Cutting planes from counting electrons and coupling spins: three empty orbitals and three lone pairs of beryllium difluoride

Beryllium difluoride (BeF₂, SMILES F[Be]F, with its heavy atoms numbered from the left). It lies along z. We keep 6 electrons in 6 localized RHF/cc-pVDZ orbitals, and freeze the other 16. Filled in the mean field: 1 = px(F1), 2 = px(F3), 3 = py(F3). Empty: 4 = s(Be), 5 = px(Be), 6 = py(Be).

H = Σ h_pq E_pq + ½ Σ (pq|rs)(E_pq E_rs − δ_qr E_ps), where E_pq = a_p†a_q + b_p†b_q, and a and b annihilate up and down electrons. Our bounds are for this finite model, defined by these rounded integrals, with h_pq = h_qp, (pq|rs) = (qp|rs) = (rs|pq) and all others zero. All energies are in millihartree.
h11 = −2270, h22 = −3350, h33 = −3349, h44 = −1794, h55 = −1710, h66 = −1723, h12 = 12, h15 = 63, h25 = 325, h36 = 324
(11|11) = 838, (11|22) = 197, (11|33) = 197, (11|44) = 339, (11|55) = 340, (11|66) = 326, (22|22) = 838, (22|33) = 757, (22|44) = 339, (22|55) = 340, (22|66) = 326, (33|33) = 838, (33|44) = 339, (33|55) = 326, (33|66) = 340, (44|44) = 338, (44|55) = 340, (44|66) = 340, (55|55) = 365, (55|66) = 331, (66|66) = 365
(14|14) = 11, (15|15) = 45, (16|16) = 4, (23|23) = 40, (24|24) = 11, (25|25) = 45, (26|26) = 4, (34|34) = 11, (35|35) = 4, (36|36) = 45, (45|45) = 66, (46|46) = 66, (56|56) = 17
(11|12) = −7, (11|15) = −135, (11|25) = 19, (11|36) = 18, (22|12) = −7, (22|15) = 19, (22|25) = −135, (22|36) = −117, (33|12) = −6, (33|15) = 18, (33|25) = −117, (33|36) = −135, (44|12) = 1, (55|12) = 2, (55|15) = 6, (55|25) = 6, (55|36) = 1, (66|12) = 1, (66|15) = 1, (66|25) = 1, (66|36) = 6
(12|15) = 3, (12|25) = 3, (12|36) = 2, (13|23) = −1, (14|24) = 3, (14|45) = 13, (15|36) = −1, (16|23) = 1, (16|26) = 1, (16|35) = 1, (16|56) = 3, (23|26) = −9, (23|35) = −9, (23|56) = 7, (24|45) = 13, (25|36) = 36, (26|35) = 4, (26|56) = 3, (34|46) = 13, (35|56) = 3

How far can a lower bound on the energy E of the lowest singlet be raised by linear inequalities that can be derived by hand, with no new matrix conditions? The variational 2-RDM (two-electron reduced density matrix) lower bound, or bootstrap, is a semidefinite program. Its unknowns are the one- and two-body moments (expectation values), and it minimizes ⟨H⟩ under conditions that the true state meets. The moments that it finds, the minimizer, need not be those of any state. They can be taken real, and averaged over spin rotations and the changes of orbitals' signs that leave H unchanged. We start with the sum rules ⟨N⟩ = 6, ⟨E_pq N⟩ = 6⟨E_pq⟩ and ⟨S²⟩ = 0, and with ⟨O†O⟩ ≥ 0 for every O that removes two electrons (the P condition), adds two (Q) or moves one (G). At each step we try several further conditions, and keep the cheapest that gains at least three quarters as much as the best.

For orbital 1, say, n1 = E11, m1 = 2 − n1, S1 is its spin, and z1, s1 and d1 project on zero, single and double occupation. A configuration lists the number of electrons in each orbital. The upper bound comes from a trial state, here the lowest singlet eigenvector, at −10907.366. Its main configurations, with their weights rounded down, are 222000 99.4%, 211011 0.21%, 220002 0.08%, 202020 0.08%, 022020 0.08%, 221001 0.03%. Numbers are computed in floating point unless they are called proved. Proved bounds are rounded outwards. Unproved energies and gains can be off by 1 in their last digit, as we round them so that they add up. Working uses the printed numbers, an expectation value given without working uses the unrounded moments, and a 0 may be a small number rounded.

Step 1. P, Q and G give −10908.459, which leaves a gap of 1.093. We show a few of the moments, rounded, in units of 10⁻⁴. We mostly pick ones that differ a lot from the trial state's, or that a test below depends on.
moment | meaning | trial state | minimizer
d5 | px(Be) doubly occupied | 17 | 23
m1m2 | holes in px(F1) times holes in px(F3) | 0 | 45
m1m3 | holes in px(F1) times holes in py(F3) | 0 | 65
m1n5 | holes in px(F1) times electrons in px(Be) | 34 | 70
m1n6 | holes in px(F1) times electrons in py(Be) | 1 | 64
E21² | a pair from px(F1) to px(F3) | 17 | 19
E51² | a pair from px(F1) to px(Be) | −569 | −797
Against the trial state, the minimizer changes the terms of H that move no electrons by +1.30. Among the others, it saves most on moving a pair from px(F1) to px(Be) (−1.02), then two electrons from px(F3) and py(F3) to px(Be) and py(Be) (−0.92).
With K = n4 + n5 + n6 electrons excited, ⟨K(K − 1)⟩/⟨K⟩ would be 1 for double excitations alone. It is 0.96 in the trial state and 2.41 in the minimizer, whose excitations come in larger bunches.

To find the numbered tests, we scan thousands of simple inequalities at the minimizer, and pick a few that it breaks, favouring short ones with a large estimated gain. For contrast, we sometimes add one that it meets.

(1) Let F be the part of H on s(Be) and py(Be), with the mean field of electrons outside (2 in orbital 1, 2 in orbital 2, 2 in orbital 3), which makes h44 = 207, h66 = 208 and h46 = 0.
Diagonalizing it for each number of electrons and spin that can occur there, and rounding down to eighths, shows that F is at least: (0, 0) 0, (1, ½) 207, (2, 0) 698.875, (2, 1) 689, (3, ½) 1574, (4, 0) 2761.
With X = n4 + n6 and T = S4 + S6, it follows that F ≥ L = 9 X + 170 X² − 5 T². This is a subsystem constraint.
As plain numbers, the minimizer has ⟨F⟩ = 4.06, ⟨X⟩ = 0.0081, ⟨X²⟩ = 0.0229 and ⟨T²⟩ = 0.0027, so ⟨F − L⟩ = 4.06 − 9(0.0081) − 170(0.0229) + 5(0.0027) ≈ 0.11, so it holds. The trial state gives 0.2.

(2) The spin of px(F3) can couple to px(Be) only while that holds one electron, and S2·S5 is −¾ in a singlet and ¼ in a triplet. So S2·S5 ≥ −¾ s5.
⟨¾ s5 + S2·S5⟩ = ¾(21) + (−19) = −3.25, which is impossible. The trial state gives 1.4. Mixing in 3.25/4.65 ≈ 70% of the trial state would repair it, so alone it can close at most that much of the gap.

(3) An orbital that is empty or doubly occupied acts as a spin ½ (Anderson's pseudospin), which adding a pair flips. W = ¼[(n1 − 1)(n2 − 1) + (E12² + E21²)] is a product of the pseudospins of px(F1) and px(F3). It is ¼ or −¾ if neither is singly occupied, and otherwise 0. So W ≤ ¼(1 − s2).
⟨¼(1 − s2) − W⟩ = ⟨¼ m1 + ½ z2 − ¼ m1m2 − ½ E21²⟩ = ¼(39) + ½(9) − ¼(45) − ½(19) = −6.5, which is impossible. The trial state gives 0.9.

(4) An odd number of electrons in px(F1), py(F3) and px(Be) leaves a net spin. With Y = m1 − m3 − n5 + 1 and T = S1 − S3 + S5, Y + 2Tz is odd, so its square is at least 1, and averaging over rotations gives 3Y² + 4T² ≥ 3.
⟨Y²⟩ = ⟨1 + 3 m1 − m3 − n5 + 2 z1 + 2 z3 + 2 d5 − 2 m1m3 − 2 m1n5 + 2 m3n5⟩ = 10000 + 3(39) − 54 − 67 + 2(17) + 2(11) + 2(23) − 2(65) − 2(70) + 2(44) = 9916
⟨T²⟩ = ⟨¾ s1 + ¾ s3 + ¾ s5 − 2 S1·S3 + 2 S1·S5 − 2 S3·S5⟩ = ¾(5) + ¾(31) + ¾(21) − 2(1) + 2(−2) − 2(5) = 26.75
⟨3Y² + 4T² − 3⟩ = 3(9916) + 4(26.75) − 30000 = −145, which is impossible. The trial state gives 147. So alone it can close at most 145/292 ≈ 50% of the gap.

A condition's cost is its number of Lagrange multipliers: one for an equation or inequality, and r(r + 1)/2 for each spin block with r rows, which makes 2034 for P, Q and G. Its gain is the rise in the bound when we add it and solve again.
condition | cost | gain
(2) alone | 1 | 0.058
(3) alone | 1 | 0.268
(4) alone | 1 | 0.131
(2) for every choice of orbitals | 30 | 0.077
(3) for every choice of orbitals | 30 | 0.281
(4) for every choice of orbitals | 60 | 0.140
We keep (3) alone, and the gap falls to 0.825.

Step 2. The unit is now 10⁻⁵.
moment | meaning | trial state | minimizer
d4 | s(Be) doubly occupied | 14 | 109
m1m3 | holes in px(F1) times holes in py(F3) | 4 | 616
m1n6 | holes in px(F1) times electrons in py(Be) | 6 | 582
S4·S5 | spin correlation of s(Be) and px(Be) | 0 | 26
E51² | a pair from px(F1) to px(Be) | −5695 | −7350
⟨K(K − 1)⟩/⟨K⟩ is 2.29, against 0.96 in the trial state.

(5) W = S1·S4 − 2 S4·S5 vanishes unless s(Be) has an unpaired electron. If only orbital 1 has one too, W ≥ −¾, and if only 5 has, W ≥ −½. If both have, W is −¼ in the quartet and ¼ ± ½√7 in the doublets. So, rounding down, W ≥ −(9/8) s4.
⟨(9/8) s4 + S1·S4 − 2 S4·S5⟩ = (9/8)(16) + (−14) − 2(26) = −48, which is impossible. The trial state gives 0.

(6) An odd number of electrons in px(F1), px(Be) and py(Be) leaves a net spin. With Y = m1 − n5 − n6 + 1 and T = S1 + S5 + S6, Y + 2Tz is odd, so 3Y² + 4T² ≥ 3.
⟨Y²⟩ = ⟨1 + 3 m1 − n5 − n6 + 2 z1 + 2 d5 + 2 d6 − 2 m1n5 − 2 m1n6 + 2 n5n6⟩ = 100000 + 3(396) − 675 − 513 + 2(159) + 2(225) + 2(113) − 2(654) − 2(582) + 2(425) = 99372
⟨T²⟩ = ⟨¾ s1 + ¾ s5 + ¾ s6 + 2 S1·S5 + 2 S1·S6 + 2 S5·S6⟩ = ¾(77) + ¾(224) + ¾(288) + 2(−41) + 2(−17) + 2(−31) ≈ 264
⟨3Y² + 4T² − 3⟩ = 3(99372) + 4(264) − 300000 = −828, which is impossible. The trial state gives 1428. So alone it can close at most 828/2256 ≈ 37% of the gap.

(7) W = ¼[(n1 − 1)(n3 − 1) + (E13² + E31²)] is a product of the pseudospins of px(F1) and py(F3). It is ¼ or −¾ if neither is singly occupied, and otherwise 0. So W ≤ ¼(1 − s3).
⟨¼(1 − s3) − W⟩ = ⟨¼ m1 + ½ z3 − ¼ m1m3 − ½ E31²⟩ = ¼(396) + ½(119) − ¼(616) − ½(48) = −19.5, which is impossible. The trial state gives 80. So alone it can close at most 19.5/99.5 ≈ 20% of the gap.

condition | cost | gain
(5) alone | 1 | 0.035
(6) alone | 1 | 0.051
(7) alone | 1 | 0.008
(4) alone | 1 | 0.088
(5), (6) and (7) | 3 | 0.079
(6) for every choice of orbitals | 20 | 0.091
(7) for every choice of orbitals | 30 | 0.013
(4) for every choice of orbitals | 60 | 0.089
(5) for every choice of orbitals | 120 | 0.035
We keep (4) alone, and the gap falls to 0.737.

Step 3.
moment | meaning | trial state | minimizer
d4 | s(Be) doubly occupied | 14 | 86
m1m3 | holes in px(F1) times holes in py(F3) | 4 | 484
m1n6 | holes in px(F1) times electrons in py(Be) | 6 | 452
S2·S4 | spin correlation of px(F3) and s(Be) | 0 | −25
E52E63 | electrons from px(F3) to px(Be) and from py(F3) to py(Be) | −9199 | −9931
⟨K(K − 1)⟩/⟨K⟩ is 1.99, against 0.96 in the trial state.

(8) The spin of px(F3) can couple to s(Be) only while that holds one electron. So S2·S4 ≥ −¾ s4.
⟨¾ s4 + S2·S4⟩ = ¾(16) + (−25) = −13, which is impossible. The trial state gives 0.

(9) W = 3 S1·S4 − 2 S4·S5 vanishes unless s(Be) has an unpaired electron. If only orbital 1 has one too, W ≥ −9/4, and if only 5 has, W ≥ −½. If both have, W is ¼ in the quartet and −¼ ± ½√19 in the doublets. So, rounding down, W ≥ −(5/2) s4.
⟨(5/2) s4 + 3 S1·S4 − 2 S4·S5⟩ = (5/2)(16) + 3(−16) − 2(23) = −54, which is impossible. The trial state gives 0.

(10) The spin of s(Be) can't pair fully with px(F1) and px(F3) at once. They have spin j ≤ 1, and its product with a spin ½ is at least −(j + 1)/2. So S4·(S1 + S2) ≥ −s4.
⟨s4 + S1·S4 + S2·S4⟩ = 16 + (−16) + (−25) = −25, which is impossible. The trial state gives 0.

condition | cost | gain
(8) alone | 1 | 0.005
(9) alone | 1 | 0.025
(10) alone | 1 | 0.031
(5), (6) and (7) | 3 | 0.031
(6) for every choice of orbitals | 20 | 0.003
(8) for every choice of orbitals | 30 | 0.014
(10) for every choice of orbitals | 60 | 0.031
(9) for every choice of orbitals | 120 | 0.027
The last addition has cut the gain of (6) for every choice of orbitals from 0.091 to 0.003. We keep (10) alone, and the gap falls to 0.706.

Step 4.
moment | meaning | trial state | minimizer
m1m3 | holes in px(F1) times holes in py(F3) | 4 | 473
m1n6 | holes in px(F1) times electrons in py(Be) | 6 | 435
n4n6 | electrons in s(Be) times electrons in py(Be) | 0 | 327
E64² | a pair from s(Be) to py(Be) | 42 | 67
E52E63 | electrons from px(F3) to px(Be) and from py(F3) to py(Be) | −9199 | −9844
Against the trial state, the minimizer changes the terms of H that move no electrons by +1.06. Among the others, it saves most on moving two electrons from px(F3) and py(F3) to px(Be) and py(Be) (−0.47), then a pair from px(F1) to px(Be) (−0.33), then a pair from py(F3) to py(Be) (−0.22).
⟨K(K − 1)⟩/⟨K⟩ is 1.97, against 0.96 in the trial state.

(11) W = ¼[(n4 − 1)(n6 − 1) + (E46² + E64²)] is a product of the pseudospins of s(Be) and py(Be). It is ¼ or −¾ if neither is singly occupied, and otherwise 0. So W ≤ ¼(1 − s6).
⟨¼(1 − s6) − W⟩ = ⟨¼ n4 + ½ d6 − ¼ n4n6 − ½ E64²⟩ = ¼(183) + ½(107) − ¼(327) − ½(67) = −16, which is impossible. The trial state gives 32. So alone it can close at most 16/48 ≈ 33% of the gap.

(12) An odd number of electrons in px(F1), py(F3) and py(Be) leaves a net spin. With Y = m1 − m3 + n6 − 1 and T = S1 + S3 + S6, Y + 2Tz is odd, so 3Y² + 4T² ≥ 3.
⟨Y²⟩ = ⟨1 − m1 + 3 m3 − n6 + 2 z1 + 2 z3 + 2 d6 − 2 m1m3 + 2 m1n6 − 2 m3n6⟩ = 100000 − 320 + 3(519) − 521 + 2(122) + 2(117) + 2(107) − 2(473) + 2(435) − 2(740) = 99852
⟨T²⟩ = ⟨¾ s1 + ¾ s3 + ¾ s6 + 2 S1·S3 + 2 S1·S6 + 2 S3·S6⟩ = ¾(77) + ¾(285) + ¾(306) + 2(17) + 2(−25) + 2(−219) = 47
⟨3Y² + 4T² − 3⟩ = 3(99852) + 4(47) − 300000 = −256, which is impossible. The trial state gives 117. So alone it can close at most 256/373 ≈ 69% of the gap.

A triangle inequality says that the probabilities of an occupation pattern on three spin orbitals and of its opposite have a nonnegative sum.
condition | cost | gain
(11) alone | 1 | 0.006
(12) alone | 1 | 0.007
(11) and (12) | 2 | 0.011
(5), (6) and (7) | 3 | 0.001
(11) for every choice of orbitals | 30 | 0.006
(12) for every choice of orbitals | 60 | 0.007
(9) for every choice of orbitals | 120 | 0.000
all triangle inequalities | 440 | 0.010
We keep (11) and (12), and the gap falls to 0.695.

One more scan finds no promising inequality that differs much from the earlier tests, so we stop.

Erdahl's T1 condition is ⟨O†O + OO†⟩ ≥ 0 for any sum O of products of three annihilators. The three-body terms cancel. T2 is like T1, but for products of a creator followed by two annihilators. T2′ extends T2 by letting each of its two squares add its own single annihilators, on any of the same orbitals, to O.
These four additions cost 5, and close 36% of the gap. Leaving out each addition in turn would lose 0.186, 0.085, 0.027 and 0.011. For comparison, P, Q and G would leave 0.115 with all of T1 at a cost of 2695, or 0.005 with all of T2′ at a cost of 30201. On top of all of T2′, our inequalities would add next to nothing.

For the conditions that we kept, the Lagrange multipliers write H as a constant plus terms with nonnegative expectation values (a sum-of-squares certificate, too long to print). Rounding them and the trial state, checking in exact arithmetic and rounding the result outwards proves −10908.062 ≤ E ≤ −10907.366.
Evaluating the certificate in the trial state shows where the remaining gap is, rounded so as to add up: 0.087 in P, 0.096 in Q, 0.232 in G, 0.047 in (3), 0.209 in (4) and 0.024 in (11) and (12). The other condition has under 0.001.